Two-dimensional H₂⁺ at a bond length of 1 in an elliptical cavity, odd in z: a moment bootstrap for the energy, and which identities to add

An electron moves in the xz plane around two fixed nuclei on the z axis: A, of charge 1, at z = −0.5, and B, of charge 1, at z = 0.5. Its distances are a from A and b from B. A hard wall confines it to a + b ≤ 1.5. E is the lowest level that is odd in z. In atomic units, without the constant Coulomb energy between A and B,
  H = −∇²/2 + V, with V = −1/a − 1/b.
A large variational calculation gives E ≈ 7.2842 (computed). The task is to prove a lower bound without a basis set.

Use the elliptic coordinates λ = a + b and μ = a − b, and let p = λ² − μ², so that 1 ≤ λ ≤ 3/2, −1 ≤ μ ≤ 1 and V = −4λ/p. The lowest state is unique and has no nodes beyond those that its symmetry forces, so it is χ times a function of λ and μ that is even in μ, where χ = z. As ∇²χ = 0, ∇²(χf) = χΔf, where Δf = ∇²f + 2∇χ·∇f/χ. Then
  |∇λ|² = 4(λ² − 1)/p, |∇μ|² = 4(1 − μ²)/p, ∇λ·∇μ = 0, Δλ = 12λ/p − 8/(λp), Δμ = 8/(μp) − 12μ/p.

Let ψ be the lowest state, ⟨X⟩ the mean of X with weight |ψ|², and g = ∇ ln(ψ/χ). For any function f, ⟨f(H − E)⟩ = 0, which after integrating by parts reads
  ⟨f|g|²/2 + f(V − E) − Δf/4⟩ = 0.
For any vector field Y, integrating by parts gives
  ⟨Y·g + div Y/2⟩ = 0,
where div includes the weight |χ|², so that div(h∇v) = ∇h·∇v + hΔv. Here Y and ∇f must stay bounded near the charges, have no jumps, and grow at most like a power, so that no boundary term is left. The bootstrap keeps a few of these identities, forgets that they come from a wave function, and allows any probability distribution of the configuration and of g that satisfies them. The bound is the lowest energy of any allowed distribution. An identity that this distribution already satisfies can't improve it alone. One that it violates may not either, if other distributions tie with it. To prove a bound, add the identities with multipliers, so that f and Y become sums. Completing the square in g gives
  ⟨f(V − E) − Δf/4 + div Y/2 − |Y|²/(2f)⟩ ≤ 0, provided that f ≥ 0.
So if the function in these brackets is nowhere negative with E₀ in place of E, then (E − E₀)⟨f⟩ ≥ 0, and E ≥ E₀. “Proved” means that this was verified rigorously for all configurations by Bernstein subdivision. Proved bounds are rounded down, and the gaps and their percentages come from the bounds and E as printed. Limits are for ε → 0⁺, and a vanishing probability can still add to a mean that is large there. The distributions are rounded, so they meet even the kept identities only to within about 3% of their terms.

Each round scans a list of 26 simple identities for single additions, taking each f with its matching Y. It also looks for groups, by adding all the identities up to some degree and, if they gain, dropping the least useful in turn. It sets aside additions that gain too little, are numerically doubtful, or would bring more than 6 new identities or 17 in all. Of the rest it keeps the one with the largest estimate of ln(old gap/new gap)/(n + 1), even if another has a better bound. Here n is the number of identities added, and the gap is to the computed E. Any other additions shown are picked afterwards, and only if their bounds are worse and don't nearly tie. The tests on the distributions also come afterwards, and play no part in the choice.

Start with (1) and (2):
  (1) f = 1: ⟨|g|²⟩/2 − 4⟨λ/p⟩ − E = 0.
  (2) Y = ∇λ: ⟨∇λ·g⟩ + 6⟨λ/p⟩ − 4⟨1/(λp)⟩ = 0.
With f = 1 and Y = 2∇λ, E ≥ −2.7 is proved, which leaves a gap of 10 to the computed E.
The allowed distribution with the lowest energy is about this one (computed), which no wave function has:
  probability 1 at λ = 1.5 − ε, μ = 1 (at the wall, on the axis, 0.25 from B), with g = −2∇λ
  probability 2.9ε at λ = 1 + ε, μ = 1 (at B), with g = −2∇λ

Round 1. Some of the candidate identities, tested on this distribution with E = −2.7:
  (3) Y = λ∇λ: ⟨λ∇λ·g⟩ + 8⟨λ²/p⟩ − 6⟨1/p⟩ = 0.
    Here the left side is −12.0 + 26.0 − 13.5 ≈ 0.5.
  (4) f = λ: ⟨λ|g|²⟩/2 + 2⟨1/(λp)⟩ − 3⟨λ/p⟩ − 4⟨λ²/p⟩ − E⟨λ⟩ = 0.
    Here the left side is 12.0 + 4.0 − 8.0 − 13.0 + 4.1 ≈ −0.9.
  (5) f = λ³: ⟨λ³|g|²⟩/2 + 12⟨λ/p⟩ − 15⟨λ³/p⟩ − 4⟨λ⁴/p⟩ − E⟨λ³⟩ = 0.
    Here the left side is 27.0 + 31.8 − 62.3 − 22.0 + 9.1 ≈ −16.4.
  (6) Y = λ³∇λ: ⟨λ³∇λ·g⟩ + 12⟨λ⁴/p⟩ − 10⟨λ²/p⟩ = 0.
    Here the left side is −27.0 + 66.0 − 32.5 ≈ 6.5.
Adding identities to those kept so far would give (computed):
  (3): E ≥ −2.5
  (3) and (4): E ≥ 0.5
  (5) and (6): E ≥ 1.1
Keep (5) and (6). Leaving one of them out would give, for example (computed):
  (6) alone: E ≥ −1.7
  (5) alone: E ≥ 0.1
With f = 1 − 0.296λ³ and Y = (1.922 − 0.57λ³)∇λ, E ≥ 1 is proved, which leaves a gap of 6.3.

Round 2. Some of the candidate identities:
  (7) Y = μ²∇λ: ⟨μ²∇λ·g⟩ + 6⟨λμ²/p⟩ − 4⟨μ²/(λp)⟩ = 0.
  (8) Y = μ∇μ: ⟨μ∇μ·g⟩ + 6⟨1/p⟩ − 8⟨μ²/p⟩ = 0.
Adding identities to those kept so far would give (computed):
  (7): no gain (meaning under about 1% of what is left to gain)
  (3): E ≥ 1.2
  (8): E ≥ 2.7
Keep (8). With f = 1 − 0.286λ³ and Y = (1.73 − 0.48λ³)∇λ + 0.24μ∇μ, E ≥ 2.6 is proved, which leaves a gap of 4.7.

Round 3. Some of the candidate identities:
  (9) Y = λμ²∇λ: ⟨λμ²∇λ·g⟩ + 8⟨λ²μ²/p⟩ − 6⟨μ²/p⟩ = 0.
  (10) f = λ²: ⟨λ²|g|²⟩/2 + 6⟨1/p⟩ − 8⟨λ²/p⟩ − 4⟨λ³/p⟩ − E⟨λ²⟩ = 0.
  (11) Y = λ²∇λ: ⟨λ²∇λ·g⟩ + 10⟨λ³/p⟩ − 8⟨λ/p⟩ = 0.
  (12) Y = λμ∇μ: ⟨λμ∇μ·g⟩ + 6⟨λ/p⟩ − 8⟨λμ²/p⟩ = 0.
Adding identities to those kept so far would give (computed):
  (3): E ≥ 2.9
  (7): E ≥ 2.8
  (9): E ≥ 2.8
  (3), (4), (10) and (11): E ≥ 5.2
  (12): E ≥ 3.2
Keep (3), (4), (10) and (11). With f = 1 − 2.6λ + 2.3λ² − 0.6735λ³ and Y = (1.503 − 4.8λ + 5λ² − 1.64λ³)∇λ + 0.018μ∇μ, E ≥ 5 is proved, which leaves a gap of 2.3.
One more round was tried, but did not end in a better proved bound.

With 9 identities, the gap is 23% of the first one.